A two-dimensional donor at the focus of a hard ellipse

Let r₁ and r₂ be the distances from z = −2 and z = 2 on the axis. An electron is kept to r₁ + r₂ < 12, with ψ = 0 on the boundary and H = −½∇² − 1/r₂, in effective atomic units. Enclose E, the lowest level that is odd in y, in the continuum (y, z) plane.

Bounds are rounded outwards (lower ones down, upper ones up), as are the least and greatest ratios before they are added. Gaps come from the printed numbers.

Removing the wall gives E ≥ −2/9. The disc of radius 4 about the nucleus fits inside, so a local-energy bound in it gives E ≤ −0.1100. The disc of radius 8 contains the cavity, so a local-energy bound in it gives E ≥ −0.2193.

With ξ, η = (r₁ ± r₂)/4 and ψ = y f(ξ)g(η), 2r₁r₂(H − ε)ψ/ψ = α(ξ) + β(η), where
  αf = (1 − ξ²)f″ − 3ξf′ − (8εξ² + 4ξ)f,
  βg = (η² − 1)g″ + 3ηg′ + (8εη² − 4η)g.
For positive f and g that vanish at the wall, min α + min β ≥ 0 proves E ≥ ε, and max α + max β ≤ 0 proves E ≤ ε, since (H − ε)ψ/ψ then has one sign (Barta). Put ξ = 1 + 2t in f and η = 1 − 2t in g, with derivatives in t from now on. When a quotient's numerator and denominator are expanded in t^j(1 − t)^(n − j), it is a weighted mean of the ratios of their coefficients.

At ε = −0.24:
  αf = −(t + t²)f″ − (1.5 + 3t)f′ − (2.08 + 0.32t − 7.68t²)f, and a finite α needs f″(1) = −(9/4)f′(1),
  f = (1 − t)(40 − 72t + 62t² − 27t³ + 5t⁴) = 40 − 112t + 134t² − 89t³ + 32t⁴ − 5t⁵,
  α = (84.8 − 29.04t − 102.22t² − 61.14t³ + 299.4t⁴ − 208.96t⁵ + 38.4t⁶)/(40 − 72t + 62t² − 27t³ + 5t⁴),
  with ratios 84.8/40 ≈ 2.120, 479.76/168 ≈ 2.856, 1024.58/302 ≈ 3.393, 935.58/301 ≈ 3.108, 484.26/176 ≈ 2.751, 161.14/57 ≈ 2.827, 21.24/8 ≈ 2.655.
  βg = −(t − t²)g″ − (1.5 − 3t)g′ − (5.92 − 15.68t + 7.68t²)g,
  g = 13 − 34t + 42t² − 30t³ + 12t⁴ − 2t⁵,
  β = (−25.96 + 93.12t − 230.6t² + 431.28t³ − 521t⁴ + 360.4t⁵ − 123.52t⁶ + 15.36t⁷)/(13 − 34t + 42t² − 30t³ + 12t⁴ − 2t⁵),
  with ratios −25.96/13 ≈ −1.997, −88.6/57 ≈ −1.554, −217.04/111 ≈ −1.955, −233.52/125 ≈ −1.868, −148.08/87 ≈ −1.702, −69.28/37 ≈ −1.872, −16.6/9 ≈ −1.844, −0.92/1 ≈ −0.920.
Since 2.12 − 2.00 > 0, E ≥ −0.24.

At ε = −0.13:
  αf = −(t + t²)f″ − (1.5 + 3t)f′ − (2.96 + 3.84t − 4.16t²)f,
  f = (1 − t)(28 − 35t + 19t² − 4t³) = 28 − 63t + 54t² − 23t³ + 4t⁴,
  α = (11.62 + 9.58t + 17.64t² − 110.72t³ + 94.4t⁴ − 16.64t⁵)/(28 − 35t + 19t² − 4t³),
  with ratios 11.62/28 ≈ 0.415, 67.68/105 ≈ 0.645, 172.16/159 ≈ 1.083, 115.88/123 ≈ 0.942, 22.3/49 ≈ 0.455, 5.88/8 ≈ 0.735.
  βg = −(t − t²)g″ − (1.5 − 3t)g′ − (5.04 − 12.16t + 4.16t²)g,
  g = 13 − 29t + 28t² − 14t³ + 3t⁴,
  β = (−22.02 + 77.24t − 176.84t² + 267.68t³ − 229.84t⁴ + 94.72t⁵ − 12.48t⁶)/(13 − 29t + 28t² − 14t³ + 3t⁴),
  with ratios −22.02/13 ≈ −1.694, −54.88/49 ≈ −1.120, −120.94/78 ≈ −1.551, −107.68/68 ≈ −1.584, −45.74/34 ≈ −1.345, −15.2/9 ≈ −1.689, −1.54/1 ≈ −1.540.
Since 1.09 − 1.12 < 0, E ≤ −0.13.

Polynomials fitted to flatten α and β do better, and are checked exactly. Numerical solutions guide the fits and each ε. The ranges are taken at ε ≈ E, and gaps are relative to the free level's binding 2/9. Degrees 2 and 3 gave no enclosure.
degree | range of α | range of β | lower | upper | relative gap | seconds
4 | 0.76 | 0.13 | −0.28 | −0.16 | 0.54 | 0.2
6 | 0.019 | 0.0020 | −0.1854 | −0.1837 | 0.0077 | 0.1
8 | 1.7e-4 | 1.7e-5 | −0.184385 | −0.184371 | 6.3e-5 | 0.1
11 | 5.9e-8 | 4.9e-9 | −0.1843781646 | −0.1843781602 | 2.0e-8 | 0.2
α and β approach the separation constants 1.656 and −1.656 (uncertified).

Scaling the wall and both foci together:
focus's z | lower | upper
1.4 | −0.07786 | −0.07785
1.8 | −0.16404 | −0.16403
2 | −0.18438 | −0.18437
2.8 | −0.21510 | −0.21509